A waveguide of width 3 with two bulges

x | 0 | 6 | 8 | 9 | 11 | 15 | 17 | 19
ceiling | 3 | 7 | 3 | 3 | 4 | 3 | 3 | 1
floor | 0 | 1 | 0 | −1 | 0 | −1 | −1 | −2

Two hard walls run straight between these heights, and level beyond them. Bound the eigenvalues λₙ of −∇² below the continuum.

Bounds are rounded outwards (lower ones down, upper ones up), and all levels with the potential V are rounded down. Gaps and percentages come from the printed numbers, and those over 300% keep two significant digits.

The continuum's edge is π²/9 = 1.096623. A cross-section of width w costs at least V = π²/w², so the lowest level of −f″ + Vf is a lower bound. Trial states f(x) times the local transverse ground state instead see W = V + (π²(a² + ab + b²)/3 + (a − b)²/4)/w², where a and b are the floor's and ceiling's slopes. So every level of −f″ + Wf is an upper bound (Born–Huang).

x | w | a, b | Ww²
0 to 6 | 3 to 6 | 1/6, 2/3 | 43π²/36 + 1/16 = 11.85
6 to 8 | 6 to 3 | −1/2, −2 | 11π²/4 + 9/16 = 27.70
8 to 9 | 3 to 4 | −1, 0 | 4π²/3 + 1/4 = 13.41
9 to 11 | 4 | 1/2, 1/2 | 5π²/4 = 12.34
11 to 15 | 4 | −1/4, −1/4 | 17π²/16 = 10.49
15 to 17 | 4 | 0, 0 | π² = 9.870
17 to 19 | 4 to 3 | −1/2, −1 | 19π²/12 + 1/16 = 15.69

At the energy edge − κ², the solution that decays on the left starts with f′/f = κ. By Sturm, a level lies lower exactly if f has a node or ends with f′/f < −κ. In unit steps, integrate with each step's least V at κ = 0.81, and with its largest W at κ = 0.58. The integration carries unrounded values.

to x | w there | least V | f′/f | largest W | f′/f
1 | 7/2 | 0.806 | 0.659 | 1.317 | 0.705
2 | 4 | 0.617 | 0.509 | 0.967 | 0.542
3 | 9/2 | 0.487 | 0.370 | 0.741 | 0.338
4 | 5 | 0.395 | 0.235 | 0.585 | 0.112
5 | 11/2 | 0.326 | 0.093 | 0.474 | −0.183
6 | 6 | 0.274 | −0.075 | 0.392 | −0.764
7 | 9/2 | 0.274 | −0.273 | 1.368 | −0.707
8 | 3 | 0.487 | −0.311 | 3.078 | 1.172
9 | 4 | 0.617 | −0.205 | 1.490 | 0.904
10 | 4 | 0.617 | −0.047 | 0.771 | 0.481
11 | 4 | 0.617 | 0.125 | 0.771 | 0.333
12 | 4 | 0.617 | 0.261 | 0.655 | 0.167
13 | 4 | 0.617 | 0.343 | 0.655 | 0.049
14 | 4 | 0.617 | 0.385 | 0.655 | −0.056
15 | 4 | 0.617 | 0.404 | 0.655 | −0.175
16 | 4 | 0.617 | 0.413 | 0.617 | −0.399
17 | 4 | 0.617 | 0.417 | 0.617 | −0.948
18 | 7/2 | 0.617 | 0.419 | 1.281 | −2.668
19 | 3 | 0.806 | 0.542 | 1.743 | node

The first ends above −0.81 with no node, so no level is below 0.4405. The second has a node, so λ₁ ≤ 0.7603. These and finer steps give these levels, where with V only the first is a bound:

step | levels with V | with W
1 | 0.4488, 0.6653, 0.7633, 0.8998, 1.0696 | 0.7547, 0.7737, 1.0411
1/4 | 0.4950, 0.6778, 0.8142, 0.9328, 1.096164 | 0.7047, 0.7489, 1.0126
1/32 | 0.5100, 0.6808, 0.8299, 0.9454 | 0.6877, 0.7471, 1.0043

Cutting off a lead 1.5 widths down with a Robin wall of coefficient κ leaves a tail that costs at least its threshold minus κ². So λₙ is at least the smaller of that and the cut region's n-th level, which finite elements bound by Lehmann–Goerisch. The same functions, with tails that decay at the rate κ, give upper bounds. Binding is the edge minus the upper bound.

n | κ | lower | upper | binding/edge | gap/binding
1 | 0.6831 | 0.629897 | 0.629899 | 42.6% | 0.00043%
2 | 0.6088 | 0.725831 | 0.725833 | 33.8% | 0.00054%
3 | 0.3964 | 0.939391 | 0.939401 | 14.3% | 0.0064%
4 | 0.1948 | 1.05863 | 1.05864 | 3.46% | 0.026%

Neumann cuts at x = 0 and 19 leave level 5 at or above 1.225, so exactly four levels lie below the edge. Of the binding energies of the first four, in steps of 1/32, V gives 126%, 112%, 170% and 400%, and W gives 88%, 94%, 59% and nothing.